From D towards DQG, one inequality at a time: H₂BF⁺, (5e, 4o)

The model geometry is planar C2v, with these bond lengths in Å: B–F 1.24; each B–H 1.29. Angle: H1–B–H2 90°. H is the Coulomb Hamiltonian of 5 electrons in the 4 natural orbitals of a ²B₂ CASSCF/def2-SVP solution, with 5 inner orbitals (4 a₁, 1 b₂) kept full. This finite model is defined by its integrals in double precision, and its lower bounds say nothing about the continuum.

Orbitals (C2v labels; main atomic weights; outer means beyond the valence shells):
1 (a₁): on F; F 2s 52%, F 2p 43%
2 (b₁): F 2pπ
3 (b₂): σ(B–H); H 1s 57%, B 2p 35%
4 (b₁): partly outer F p

The determinant Φ with occupations |2210⟩ and unpaired spins up lies at −124.7955 hartree. E is H's lowest doublet eigenvalue, in millihartree (mEh) from there, and −E will be called the correlation energy. Starting from the D lower bound, how much does each short violated inequality of type Q or G buy?

Energy bounds are rounded outwards (lower ones down, upper ones up). The gaps and percentages that follow come from the printed numbers, and are rounded up where marked ≤.

⟨H⟩ is linear in the one- and two-electron density matrices (the moments), so its minimum under conditions that every state obeys is a lower bound, here certified in interval arithmetic. The minimizing moments are called the optimum. With annihilators a, occupations n = a†a and their total N, ⟨B†B⟩ ≥ 0 for any linear combination B of monomials aa (D), a†a† (Q) or a†a (G). With S_z = S = 1/2, the sum rules are ⟨X(N↑ − 3)⟩ = ⟨X(N↓ − 2)⟩ = ⟨XS₊⟩ = 0 for X = 1 or a†a.

Full CI (5 ²B₂ functions) gives a state Ψ with the leading weights |2210⟩ 0.993, |2012⟩ 0.0070 and occupations 2.000, 1.986, 1.000, 0.014. Ψ proves E ≤ −16.1302 and is numerically exact, so a lower bound's gap to that is its own slack. D gives E ≥ −991.7, a gap of 6048% of the correlation energy, and DQG gives E ≥ −16.1303 (≤ 0.00062%, in 0.03 s). Each step below finds a few monomials that expose a violation in the last optimum, imposes the condition on all their combinations (a small block of its matrix), and minimizes again. Progress is given as a share of the way from D to DQG. Moments are uncertified, and those of the D optimum include the occupations 2.500, 0.000, 2.500, 0.000.

Step 1. The optimum violates G on orbitals 1 [on F] and 3 [σ(B–H)]. For B = a†₁↑a₃↓, B†B = (1−n₁↑)n₃↓ = n₃↓ − n₁↑n₃↓ has the rounded mean 0.000 in Ψ, but −2.000 in that optimum. Then E ≥ −669.9, up by 321.8, and 33% of the way.

Step 2. The optimum violates G on orbitals 1 [on F] and 2 [F 2pπ]. For B = a†₁↑a₂↓, B†B = (1−n₁↑)n₂↓ = n₂↓ − n₁↑n₂↓ has the rounded mean 0.000 in Ψ, but −1.724 in that optimum. Then E ≥ −574.1, up by 95.8, and 43% of the way.

Step 3. The optimum violates G on orbitals 1 [on F] and 2 [F 2pπ]. Take B₁ = a†₁↓a₂↓ and B₂ = a†₂↑a₁↑.
rounded mean of | Ψ | after step 2
B₁†B₁ = (1−n₁↓)n₂↓ = n₂↓ − n₁↓n₂↓ | 0.000 | 0.000
B₂†B₂ = n₁↑(1−n₂↑) = n₁↑ − n₁↑n₂↑ | 0.007 | −0.260
B₁†B₂ = a†₂↓a₁↓a†₂↑a₁↑ = a†₂↑a†₂↓a₁↓a₁↑ | 0.001 | −1.064
The last column's −0.260 for B₂ is already impossible, and the cross term makes it worse. For B = B₁ + B₂, ⟨B†B⟩ = 0.000 − 0.260 − 2×1.064 = −2.388, against 0.009 in Ψ. Then E ≥ −558.6, up by 15.5, and 44% of the way.

Step 4. The optimum violates G on orbitals 1 [on F] and 3 [σ(B–H)]. For B = a†₃↑a₁↓, B†B = n₁↓(1−n₃↑) = n₁↓ − n₁↓n₃↑ has the rounded mean 0.000 in Ψ, but −1.956 in that optimum. Then E ≥ −483.5, up by 75.1, and 52% of the way.

Step 5. The optimum violates G on orbital 1 [on F]. For B = a†₁↑a₁↓, B†B = (1−n₁↑)n₁↓ = n₁↓ − n₁↑n₁↓ has the rounded mean 0.000 in Ψ, but −0.557 in that optimum. Then E ≥ −441.4, up by 42.1, and 56% of the way.

Step 6. The optimum violates Q on orbital 3 [σ(B–H)]. For B = a†₃↑a†₃↓, B†B = (1−n₃↑)(1−n₃↓) = 1 − n₃↑ − n₃↓ + n₃↑n₃↓ has the rounded mean 0.000 in Ψ, but −0.482 in that optimum. Then E ≥ −311.3, up by 130.1, and 70% of the way.

Step 7. The optimum violates G on orbitals 1 [on F] and 4 [partly outer F p]. For B = a†₁↑a₄↓, B†B = (1−n₁↑)n₄↓ = n₄↓ − n₁↑n₄↓ has the rounded mean 0.000 in Ψ, but −0.304 in that optimum. Then E ≥ −273.4, up by 37.9, and 74% of the way.

Step 8. The optimum violates G on orbitals 1 [on F], 2 [F 2pπ] and 4 [partly outer F p]. Take B₁ = a†₁↑a₄↑ and B₂ = a†₁↑a₂↑.
rounded mean of | Ψ | after step 7
B₁†B₁ = (1−n₁↑)n₄↑ = n₄↑ − n₁↑n₄↑ | 0.000 | −0.016
B₂†B₂ = (1−n₁↑)n₂↑ = n₂↑ − n₁↑n₂↑ | 0.000 | −0.048
B₁†B₂ = (1 − n₁↑)a†₄↑a₂↑ | 0.000 | −0.328
The last column's −0.048 for B₂ is already impossible, and the cross term makes it worse. For B = B₁ + B₂, ⟨B†B⟩ = −0.016 − 0.048 − 2×0.328 = −0.720, against 0.000 in Ψ. Then E ≥ −213.2, up by 60.2, and 80% of the way.

Step 9. The optimum violates Q on orbitals 2 [F 2pπ], 3 [σ(B–H)] and 4 [partly outer F p]. Take B₁ = a†₃↑a†₄↓ and B₂ = a†₂↓a†₃↑.
rounded mean of | Ψ | after step 8
B₁†B₁ = (1−n₃↑)(1−n₄↓) = 1 − n₃↑ − n₄↓ + n₃↑n₄↓ | 0.000 | 0.041
B₂†B₂ = (1−n₂↓)(1−n₃↑) = 1 − n₂↓ − n₃↑ + n₂↓n₃↑ | 0.000 | 0.028
B₁†B₂ = (1 − n₃↑)a†₂↓a₄↓ | 0.000 | 0.370
In the last column the cross term's size exceeds the Cauchy–Schwarz limit √(0.041×0.028) = 0.034. For B = B₁ − B₂, ⟨B†B⟩ = 0.041 + 0.028 − 2×0.370 = −0.671, against 0.000 in Ψ. Then E ≥ −175.9, up by 37.3, and 84% of the way.

Step 10. The optimum violates G on orbitals 1 [on F], 2 [F 2pπ] and 4 [partly outer F p]. Take B₁ = a†₁↓a₄↑ and B₂ = a†₁↓a₂↑.
rounded mean of | Ψ | after step 9
B₁†B₁ = (1−n₁↓)n₄↑ = n₄↑ − n₁↓n₄↑ | 0.000 | 0.019
B₂†B₂ = (1−n₁↓)n₂↑ = n₂↑ − n₁↓n₂↑ | 0.000 | −0.040
B₁†B₂ = (1 − n₁↓)a†₄↑a₂↑ | 0.000 | −0.371
The last column's −0.040 for B₂ is already impossible, and the cross term makes it worse. For B = B₁ + B₂, ⟨B†B⟩ = 0.019 − 0.040 − 2×0.371 = −0.763, against 0.000 in Ψ. Then E ≥ −147.7, up by 28.2, and 87% of the way.

Some later steps, taken in the same way:
step | type | the block's lowest eigenvalue | E ≥ | of the way | gap over −E
15 | Q | −0.14 | −49.1 | 97% | 204%
20 | Q | −0.0096 | −20.1 | 99.6% | 25%
30 | G | −0.00020 | −16.2 | 99.99% | 0.43%
38 | G | −0.000005 | −16.2 | 99.99% | 0.43%

At step 10, withdrawing the block of step 1, 2, 3, 4, 5, 6, 7, 8, 9 or 10 would cost under 0.1, 1.6, 161.9, 0.1, 16.7, 184.0, 1.9, 54.7, 41.4 or 28.2 mEh. After step 38 the search finds nothing more to add.